The best order of 6 unequal inverse-square repellers in a linear harmonic trap

6 classical particles move on the x axis: 4 of kind A (charge q = 4, trap energy 2x²) and 2 of kind B (charge q = 9, trap energy 4.5x²). A pair at distance r adds qq′/r². Find the order in the ground state, and enclose its energy E₀.

Bounds, including the cost of other orders, are rounded outwards (lower ones down, upper ones up), and the closest rival's energy down and its slack up. Percentages come from the printed bounds.

Clusters first. Write each trap energy as kx²/2. The k total 34, so Lagrange's identity bounds the trap energy below by Σ_pairs kk′r²/68, and each pair can be minimized alone.
pair | number | energy | best r | minimum
AA | 6 | (4/17)r² + 16/r² | 2.872 | 3.8806
AB | 8 | (9/17)r² + 36/r² | 2.872 | 8.7313
BB | 1 | (81/68)r² + 81/r² | 2.872 | 19.6454
So E₀ ≥ 112.77. The sum of a triple's three such pair energies has the minimum (certified as below) AAA 14.2581 (×4), ABA 24.6577 (×12), ABB 43.7283 (×4). Each pair lies in 4 triples, and dividing the total by 4 gives E₀ ≥ 131.95. The 15 clusters of 4, divided by 6, give 150.29. The 6 clusters of 5, divided by 4, give 167.05.

In a fixed order each pair energy is convex in x′ − x, so it lies above its tangent at trial positions, a constant force 2qq′/r³. The particles then decouple. With G the net force on one from the others, minimizing kx²/2 − Gx gives E ≥ E_trial − Σ (kx − G)²/(2k) for that whole order. Take AABBAA at −3.85, −2.45, −0.9, 0.9, 2.45, 3.85. For each later particle, a row gives the distance, the pair energy and the force on that particle.
A₁ | 1.4, 8.163, 11.662 | 2.95, 4.137, 2.805 | 4.75, 1.596, 0.672 | 6.3, 0.403, 0.128 | 7.7, 0.27, 0.07
A₂ | 1.55, 14.984, 19.335 | 3.35, 3.208, 1.915 | 4.9, 0.666, 0.272 | 6.3, 0.403, 0.128
B₃ | 1.8, 25, 27.778 | 3.35, 3.208, 1.915 | 4.75, 1.596, 0.672
B₄ | 1.55, 14.984, 19.335 | 2.95, 4.137, 2.805
A₅ | 1.4, 8.163, 11.662
particle | G | kx | slack
A₁ | −15.337 | −15.4 | 0.00050
A₂ | −9.988 | −9.8 | 0.0044
B₃ | −8.225 | −8.1 | 0.00087
B₄ | 8.225 | 8.1 | 0.00087
A₅ | 9.988 | 9.8 | 0.0044
A₆ | 15.337 | 15.4 | 0.00050
The rows' pair energies sum to 14.569 + 19.261 + 29.804 + 19.121 + 8.163, and the trap adds 90.590. The minimum for AABBAA is therefore in [181.496, 181.509].

trial for AABBAA | lower | upper | gap/E₀
equal spacing 1.5 from −3.75, matched to the equilibrium | 127 | 186 | 33%
equilibrium rounded to 0.1 | 180.2 | 181.7 | 0.83%
equilibrium rounded to 0.01 | 181.496 | 181.509 | 0.0072%
equilibrium rounded to 0.001 | 181.50669 | 181.50718 | 0.00027%
Measured from the final upper bound, the cluster bounds leave 38%, 27%, 17% and 8.0%.

The closest rival, AAABBA, taken at −3.98, −2.61, −1.41, 0.05, 1.88, 3.66, has the unbalanced forces 0.06, −0.384, 0.641, −0.354, −0.078, 0.104, so it can't go below its energy less its slack, 184.015 − 0.079 = 183.936. Certifying all 9 orders (up to reflection) at their equilibria, in interval arithmetic, took 0.02 s.
rank | order | spacings | E, at least
1 | AABBAA | 1.40, 1.55, 1.80, 1.55, 1.40 | 181.50715
2 | AAABBA | 1.37, 1.21, 1.45, 1.83, 1.78 | 184.01
3 | AABABA | 1.39, 1.54, 1.44, 1.47, 1.77 | 184.26
4 | ABAABA | 1.76, 1.44, 1.12, 1.44, 1.76 | 187.86
5 | AAABAB | 1.36, 1.20, 1.44, 1.46, 1.55 | 189.97
6 | AABAAB | 1.39, 1.53, 1.41, 1.14, 1.52 | 191.06
7 | AAAABB | 1.35, 1.18, 1.13, 1.41, 1.92 | 191.95
8 | ABAAAB | 1.75, 1.43, 1.10, 1.12, 1.51 | 194.95
9 | BAAAAB | 1.50, 1.11, 1.08, 1.11, 1.50 | 202.21
The first equilibrium's energy is at most 181.50716. So 181.50715 ≤ E₀ ≤ 181.50716, and the ground state is AABBAA. Any inequivalent order costs at least 2.5 more, about 1.4% of E₀.